Pairing of 14 active electrons in levels of a periodic 6×6 tight-binding lattice: quasi-spin bounds

Above two frozen levels, the model keeps seven levels at ε = 0, 1, 2, 3, 4, 5, 6 (in model units), with room for Ω = 4, 4, 10, 4, 4, 4, 1 time-reversed pairs. All 14 electrons are paired (seniority 0). With p_j pairs in level j, and S₊ = Σ S_j₊ creating a pair in any state,
H = 2 p₂ + 4 p₃ + 6 p₄ + 8 p₅ + 10 p₆ + 12 p₇ − G S₊S₋, G = 0.2.
Bound the lowest energy E in this sector.

Bounds are rounded outwards (lower ones down, upper ones up), and the terms that go into them to the safe side. Gaps come from the printed numbers, unless stated otherwise.

The levels are quasi-spins 2, 2, 5, 2, 2, 2, 1/2, with S_j₊S_j₋ = p_j(Ω_j − p_j + 1). The Fermi sea p = (4, 3, 0, 0, 0, 0, 0) gives E ≤ 6 − 0.2·(4·1 + 3·2) = 4. The total quasi-spin is ≤ 31/2, so its Casimir gives S₊S₋ ≤ 7·25 = 175 and E ≥ 6 − 0.2·175 = −29. The state φ that attains 175 fills each level to 7/31, and has energy (7/31)·156 − 35 ≤ 0.23.

Schur complement. The state φ draws 7 of 31 places without replacement, so its energy variance is (7·24/30)·[1120/31 − (156/31)²] ≤ 60.511. Orthogonal to φ the quasi-spin is ≤ 29/2, so S₊S₋ ≤ 6·24 and H ≥ 6 − 0.2·144 = −22.8. With φ's energy rounded down, the lower root of (0.225 − E)(−22.8 − E) = 60.511 gives E ≥ −25.19.

Cauchy–Schwarz. With weights w = 0.186, 0.174, 0.323, 0.127, 0.096, 0.078, 0.016 of sum 1, S₊S₋ ≤ Σ S_j₊S_j₋/w_j, so H ≥ Σ f_j(p_j) with convex f_j:
f₁ = −(0.2/0.186) p(5 − p), increments −4.30, −2.15, 0, 2.15
f₂ = 2 p − (0.2/0.174) p(5 − p), increments −2.60, −0.30, 2.00, 4.30
f₃ = 4 p − (0.2/0.323) p(11 − p), increments −2.19, −0.95, 0.28, 1.52, …, 8.95
f₄ = 6 p − (0.2/0.127) p(5 − p), increments −0.30, 2.85, 6.00, 9.15
f₅ = 8 p − (0.2/0.096) p(5 − p), increments −0.33, 3.83, 8.00, 12.17
f₆ = 10 p − (0.2/0.078) p(5 − p), increments −0.26, 4.87, 10.00, 15.13
f₇ = 12 p − (0.2/0.016) p(2 − p), increments −0.50
The 7 smallest increments end at −0.33 (next: −0.30) and give p = (2, 1, 2, 0, 1, 0, 1), so E ≥ −6.452 − 2.598 − 3.146 + 0 − 0.334 + 0 − 0.5 ≥ −13.03.

Two-level pieces. Write H as a sum of six pieces, each with one step of the spectrum and a share of G, so that E is at least the sum of their minima. With q pairs above level k, a piece is tridiagonal in q, for two quasi-spins that Perron–Frobenius makes maximal.
k | piece | quasi-spins | q | lowest ≥
1 | 2 q − 0.058 S₊S₋ | 2, 27/2 | 3 to 7 | 0.067
2 | 2 q − 0.066 S₊S₋ | 4, 23/2 | 0 to 7 | −3.753
3 | 2 q − 0.046 S₊S₋ | 9, 13/2 | 0 to 7 | −5.082
4 | 2 q − 0.026 S₊S₋ | 11, 9/2 | 0 to 7 | −3.238
5 | 2 q − 0.002 S₊S₋ | 13, 5/2 | 0 to 5 | −0.282
6 | 2 q − 0.002 S₊S₋ | 15, 1/2 | 0 to 1 | −0.337
Piece 1 has diagonal (1.418, 2.084, 2.982, 4.112, 5.474) and off-diagonal −0.058·(√384, √690, √792, √588). Shifted by −0.067, its pivots are 1.35, 1.06, 0.727, 0.380, 0.20 > 0.
Piece 5 has diagonal (−0.28, 1.738, 3.764, 5.798, 7.84, 9.89) and off-diagonal −0.002·(√700, √1008, √990, √736, √360). Shifted by 0.282, its pivots are 0.00200, 0.620, 4.04, 6.08, 8.12, 10 > 0.
Piece 6 has diagonal (−0.336, 1.698) and off-diagonal −0.002·(√168). Shifted by 0.337, its pivots are 0.00100, 1.4 > 0.
Summing all six, E ≥ −12.63.

Barta. No off-diagonal element of H is positive, so E is at least the least local energy Hψ/ψ of any ψ > 0. With the amplitude Π x_j^p_j on each placement of the 7 pairs, Hψ/ψ = Σ 2ε_j p_j − G[7 + (Σ p_j/x_j)(Σ (Ω_j − p_j) x_j)]. For x = 1, 0.72, 0.456, 0.349, 0.285, 0.239, 0.207, the five lowest of the 1,119 fillings p and the highest are
(0, 0, 7, 0, 0, 0, 0): 28 − 0.2·(7 + 15.351·11.947) ≥ −10.08
(0, 0, 0, 4, 3, 0, 0): 48 − 0.2·(7 + 21.988·12.888) ≥ −10.08
(4, 0, 3, 0, 0, 0, 0): 12 − 0.2·(7 + 10.579·9.771) ≥ −10.08
(0, 0, 0, 0, 3, 4, 0): 64 − 0.2·(7 + 27.263·13.328) ≥ −10.08
(4, 3, 0, 0, 0, 0, 0): 6 − 0.2·(7 + 8.167·8.979) ≥ −10.07
(0, 4, 0, 0, 0, 2, 1): 40 − 0.2·(7 + 18.755·11.574) ≥ −4.82
So E ≥ −10.08.

The projected BCS state (S₁₊ + 0.65 S₂₊ + 0.44 S₃₊ + 0.32 S₄₊ + 0.25 S₅₊ + 0.2 S₆₊ + 0.17 S₇₊)⁷|0⟩/7! has a squared norm of about 127, the t⁷ coefficient of (1 + t)⁴ (1 + 0.4225 t)⁴ (1 + 0.1936 t)¹⁰ (1 + 0.1024 t)⁴ (1 + 0.0625 t)⁴ (1 + 0.04 t)⁴ (1 + 0.0289 t). It has ⟨p⟩ ≈ 2.39, 1.50, 2.09, 0.482, 0.306, 0.200, 0.0366 and, from unrounded values, Σ 2ε_j⟨p_j⟩ ≤ 19.12139 and ⟨S₊S₋⟩ ≥ 137.81422, so E ≤ 19.12139 − 0.2·137.81422 ≤ −8.4414. Barta's least and greatest local energies Hψ/ψ for a converged ψ > 0 (1,119 components, 60 ms) give −8.4513 ≤ E ≤ −8.4512, with ⟨p⟩ ≈ 2.40, 1.50, 2.08, 0.480, 0.302, 0.204, 0.0365. That upper bound is a gain of 12.4512 on the sea, of which this projected state misses 0.079%.

The column G = 0.2 gives the gap from each lower bound above to −8.4512, as a share of that gain. The other two use their own gains, and retuned, unrounded bounds.
method | G = 0.05 | G = 0.2 | G = 0.8 | time
Casimir | 2829% | 165% | 26% | <1 ms
Schur | 3001% | 134% | 7.5% | <1 ms
Cauchy–Schwarz | 274% | 37% | 25% | 0.1 s
two-level pieces | 396% | 34% | 1.8% | 0.2 s
Barta | 236% | 13% | 0.49% | 60 ms